The magnetization curve of a spin-½ Heisenberg strip with four sites, one triangle and one square per cell

Each cell n ∈ ℤ has spins aₙ, bₙ, cₙ and dₙ of length ½ (ħ = 1), and

H = H₀ − h Sᶻ_total, with H₀ = Σₙ [aₙ·bₙ + aₙ·cₙ + bₙ·cₙ + bₙ·dₙ + cₙ·aₙ₊₁ + dₙ·aₙ₊₁].

Bound M, the ground state's Sᶻ per cell, for h ≥ 0.

Bounds on energies, M and h are rounded outwards (lower ones down, upper ones up). Widths come from the printed bounds.

Let e(h) be the ground-state energy per cell. At h = 2.25, the translates of

K = a₁·b₁ + a₁·c₁ + b₁·c₁ + b₁·d₁ + c₁·a₂ + d₁·a₂ − aᶻ₁ − 1.25 aᶻ₂ − 2.25 bᶻ₁ − 2.25 cᶻ₁ − 2.25 dᶻ₁

add up to H. The lowest sectors of K begin at −1.791 for total Sᶻ = −½ (10 states), −3.371 for ½ (10), −3.394003 for 3/2 (5) and −3 for 5/2 (1). So e(2.25) ≥ −3.395.

Below, L ≤ e comes in the same way from clusters of up to ten spins, with the best added operator that cancels between translates. These are separate certificates, which are not printed, and L(2.25) = −3.3469 improves on the bound from K. A matrix-product state with ⟨H₀⟩ ≤ ε and magnetization m (both rounded safely) gives e ≤ U = ε − hm, rounded up. Reversing all spins shows that M ≥ 0 for h > 0. A ground state at h is a trial state at h′, so (h′ − h)M ≤ U(h) − L(h′), and the best h′ on each side gives the last column. A cluster certificate proves M = 2 for h > 2.867.

h | ε | m | U | L | proved M
0 | −2.0481 | 0 | −2.0481 | −2.0498 | within ±0.0038
0.25 | −2.0481 | 0 | −2.0481 | −2.0498 | 0 to 0.0076
0.5 | −2.0481 | 0 | −2.0481 | −2.05 | 0 to 0.025
0.75 | −2.0481 | 0 | −2.0481 | −2.0543 | 0 to 0.55
1 | −1.5362 | 0.628 | −2.1642 | −2.184 | 0.43 to 0.78
1.25 | −1.2883 | 0.8459 | −2.3456 | −2.357 | 0.64 to 1.00
1.5 | −1.0917 | 1 | −2.5917 | −2.5937 | 0.938 to 1.004
1.75 | −1.0917 | 1 | −2.8417 | −2.8435 | 0.992 to 1.008
2 | −1.0917 | 1 | −3.0917 | −3.0936 | 0.996 to 1.021
2.25 | −1.0917 | 1 | −3.3417 | −3.3469 | 0.99 to 1.31
2.5 | −0.165 | 1.3957 | −3.6542 | −3.669 | 1.22 to 1.56
2.75 | 0.4437 | 1.6268 | −4.03 | −4.044 | 1.44 to 1.88
3 | 1.5 | 2 | −4.5 | −4.5 | 2

The trial energy −2.0481 exceeds L(0.75) by at most 0.0062, so M ≤ 0.0062/(0.75 − h) below 0.75. For 0 < h ≤ 0.5625, this keeps M within 0 to 0.034. The trial state at h = 0 has, averaged over n, ⟨aₙ·bₙ⟩ = −0.055, ⟨aₙ·cₙ⟩ = −0.058, ⟨bₙ·cₙ⟩ = −0.449, ⟨bₙ·dₙ⟩ = −0.530, ⟨cₙ·aₙ₊₁⟩ = −0.517 and ⟨dₙ·aₙ₊₁⟩ = −0.440.

The trial energy −1.0917 − h exceeds L(1.5) by at most 0.002 and L(2.25) by at most 0.0052, so 1 − 0.002/(h − 1.5) ≤ M ≤ 1 + 0.0052/(2.25 − h) in between. For 1.6875 ≤ h ≤ 2.0625, this keeps M within 0.989 to 1.028, where 1 is 1/2 of saturation. The trial state at h = 1.5 has, averaged over n, ⟨aᶻₙ⟩ = −0.196, ⟨bᶻₙ⟩ = 0.383, ⟨cᶻₙ⟩ = 0.414, ⟨dᶻₙ⟩ = 0.399, ⟨aₙ·bₙ⟩ = −0.398, ⟨aₙ·cₙ⟩ = −0.191, ⟨bₙ·cₙ⟩ = 0.152, ⟨bₙ·dₙ⟩ = 0.092, ⟨cₙ·aₙ₊₁⟩ = −0.342 and ⟨dₙ·aₙ₊₁⟩ = −0.403.

At h = 2, the rows 1.5 and 2.25 give (−2.5937 + 3.0917)/0.5 ≤ M ≤ (−3.0917 + 3.3469)/0.25. That interval depends on the cluster (a run of sites in the order a₁, b₁, c₁, d₁, a₂, …) as follows. The row a₁…a₂ beats the −3.395 of K on the same cluster, because K has only simple weights and no other added operator.

best of up to three clusters of each length, by the sum of both L | L(1.5) | L(2.25) | M(2) | width, as a part of saturation | time
a₁…a₂ | −2.775 | −3.394 | 0.63 to 1.21 | 29% | 0.08 s
a₁…b₂ | −2.655 | −3.393 | 0.87 to 1.21 | 17% | 0.1 s
a₁…c₂ | −2.61 | −3.366 | 0.96 to 1.10 | 7.0% | 0.2 s
b₁…a₃ | −2.605 | −3.357 | 0.973 to 1.062 | 4.5% | 0.4 s
a₁…a₃ | −2.5943 | −3.3498 | 0.994 to 1.033 | 2.0% | 1 s
first table (up to 10 spins) | −2.5937 | −3.3469 | 0.996 to 1.021 | 1.3% | 8 s

The rounded table can't prove an exactly flat plateau, but it limits how wide one can be. A state of magnetization M has ⟨H₀⟩ ≥ L + hM for every row of the first table. To be a ground state it must lie at or below every trial energy, which is possible only between the fields listed here for chosen values of M.

M | ⟨H₀⟩ ≥ | lowest h | highest h
0 | −2.0498 | 0 | (−1.5362 + 2.0498)/0.628 ≤ 0.82
1 | −1.0935 | (−1.0935 + 1.2883)/(1 − 0.8459) ≥ 1.26 | (−0.165 + 1.0935)/(1.3957 − 1) ≤ 2.35